TM gap above band 2 of a rectangular photonic crystal of round rods, with plane group p2mg

Light in the plane of an infinite crystal obeys −∇²E = (2πν)² εE, for the field perpendicular to the plane, where ν is 1 over the vacuum wavelength. The cell is spanned by perpendicular vectors of lengths 1 and 1.25. With centres in fractional coordinates, ε = 4 in discs of radius 0.21 centred at (1/4, 0.3) and (3/4, 0.7); and ε = 1 elsewhere. Bound max ν₂(k) and min ν₃(k) over the Brillouin zone.

Bounds, including that on |k|, are rounded outwards (lower ones down, upper ones up). So are the percentages that bound gap/midgap, which come from the printed bounds on ν.

Wave vectors are listed in the reciprocal basis, so exp(2πi G·r) is periodic for integers G = (h, j), and |G|² = h² + 0.64j². The discs fill f = 2×π×0.21²/1.25 ≈ 0.2217 of the cell. So ε has mean 1.665 and Fourier coefficients 3 × f F S, where F = 2J₁(x)/x at x = 2π|G| × radius, and S is the mean of exp(−2πi G·r) over the centres. These are the first few, with each entry calculated from unrounded values:

G | G² | x | F | S | coefficient
(0, 1) | 0.64 | 1.06 | 0.867 | −0.309 | −0.178
(1, 0) | 1 | 1.32 | 0.798 | 0 | 0
(1, 1) | 1.64 | 1.69 | 0.683 | −0.951 | −0.432
(0, 2) | 2.56 | 2.11 | 0.537 | −0.809 | −0.289
(1, 2) | 3.56 | 2.49 | 0.401 | 0.588 | 0.157
(2, 0) | 4 | 2.64 | 0.348 | −1 | −0.232
(2, 1) | 4.64 | 2.84 | 0.278 | 0.309 | 0.057

Write [g] for a function's matrix in the kept plane waves. Ritz's method, with [ε], gives upper bounds. By Cauchy–Schwarz, multiplication by a positive g is at least the operator that is [1/g]⁻¹ on those waves and 0 on the rest. Apply that to g = c − ε, with a constant c > 4. The omitted waves then decouple and see ε = c. So replacing [ε] by c − [1/g]⁻¹ gives lower bounds, so long as each omitted wave has |k + G|² ≥ cν².

For example, at k = (0, 1/2) keep the two waves with |k + G|² = 0.16, the next having 1.16. The better standing wave puts 0.2217 + 0.0594 of its square in the discs, so its Ritz value is ν² ≈ 0.16/(0.2811×4 + 0.7189×1), and ν₁ ≤ 0.295. For ν = 0.282, c ≈ 14.59, and the replacement's larger eigenvalue is c − 1/(0.2811×0.094429 + 0.7189×0.073584) ≈ 2.002, at most |k|²/ν² ≈ 2.012. So ν₁ ≥ 0.282 there.

Symmetry and time reversal leave 1/4 of the zone, a quadrilateral with corners Γ = (0, 0), Y = (0, 1/2), X = (1/2, 0) and S = (1/2, 1/2). There |k| ≤ 0.6404, so c = (least omitted |G| − 0.6404)²/0.77², rounded down, serves up to ν = 0.77. Where a coarse search puts the edges:

waves | next G² | c | ν₂ at Γ | ν₃ at S | time
15 | 4 | 3.11 | ≤ 0.511, no lower bound | ≤ 0.579, no lower bound | 2 ms
47 | 11.56 | 12.8 | [0.5027, 0.5072] | [0.5690, 0.5737] | 6 ms
133 | 35.24 | 47.3 | [0.50629, 0.50687] | [0.57270, 0.57331] | 26 ms
353 | 89.96 | 131 | [0.50669, 0.50681] | [0.57311, 0.57325] | 0.3 s

With 353 waves, the symmetry points and corners have:

k | vacuum ν² | ν₂ | ν₃
Γ | 0, 16/25 (×2) | [0.506, 0.507] | [0.668, 0.669]
Y | 4/25 (×2), 29/25 (×4) | [0.319, 0.320] | [0.717, 0.719]
X | 1/4 (×2), 0.89 (×4) | [0.370, 0.371] | [0.699, 0.700]
S | 0.41 (×4) | [0.422, 0.423] | [0.573, 0.574]

The quadratic form is convex in k. So on a triangle, the top Ritz value in the centre's two lowest states is greatest at a corner, and bounds ν₂ from above. Five triangles give ν₂ ≤ 0.5560:

corners | its ν there
Γ, Y, (1/4, 1/4) | 0.5560, 0.3416, 0.4656
Γ, (1/4, 0), (1/4, 1/4) | 0.5278, 0.5072, 0.4739
(1/4, 0), X, (1/4, 1/4) | 0.4980, 0.4102, 0.5014
(1/4, 1/4), Y, S | 0.4689, 0.3343, 0.4871
(1/4, 1/4), X, S | 0.5039, 0.4100, 0.4661

For ν₃, take the lower-bound form, replace it by its tangent in k at the centre, and add a large penalty, of rank two, on its own two lowest states there. The least eigenvalue is then at most ν₃², and concave in k, so it's least at a corner. Five triangles give ν₃ ≥ 0.5100:

corners | its ν there
Γ, Y, (1/4, 1/4) | 0.6124, 0.6901, 0.6086
Γ, X, (1/4, 1/4) | 0.6305, 0.6021, 0.6047
(1/4, 1/4), Y, (1/4, 1/2) | 0.6037, 0.7043, 0.6247
(1/4, 1/4), (1/4, 1/2), S | 0.6134, 0.6187, 0.5154
(1/4, 1/4), X, S | 0.5793, 0.6623, 0.5100

Now bisect the worst cell repeatedly, each half keeping its parent's bound if that is better.

triangles | max ν₂ ≤ | min ν₃ ≥ | gap/midgap ≥ | time
2 + 2 | 0.5978 | 0.4304 | not proved | 0.1 s
5 + 5 | 0.5560 | 0.5100 | not proved | 0.4 s
20 + 20 | 0.5076 | 0.5662 | 10.9% | 1.8 s
80 + 80 | 0.5069 | 0.5675 | 11.2% | 7.7 s

So 0.5069 < ν < 0.5675 has no TM mode. Conversely ν₂ ≥ 0.50669 at Γ and ν₃ ≤ 0.5678 at (29/64, 1/2), which encloses both edges and limits the ratio to 11.4%. Before rounding, the cutoff's uncertainty in those two levels makes up nearly all of the enclosures' combined width. Those two Ritz states hold 87% and 32% of their electric energy where ε = 4.

TE modes fill this gap: band 2 runs from below 0.361 at Y to above 0.66 at Γ.

With 147 waves and other sizes:

radius | max ν₂ | min ν₃
0.18 | [0.536, 0.538] | [0.594, 0.596]
0.2 | [0.515, 0.517] | [0.576, 0.578]
0.22 | [0.497, 0.499] | [0.556, 0.558]
0.24 | [0.482, 0.484] | [0.533, 0.535]

Raising ε anywhere lowers every frequency, so 0.517 < ν < 0.556 stays free of TM modes even if each radius errs independently by up to 0.01.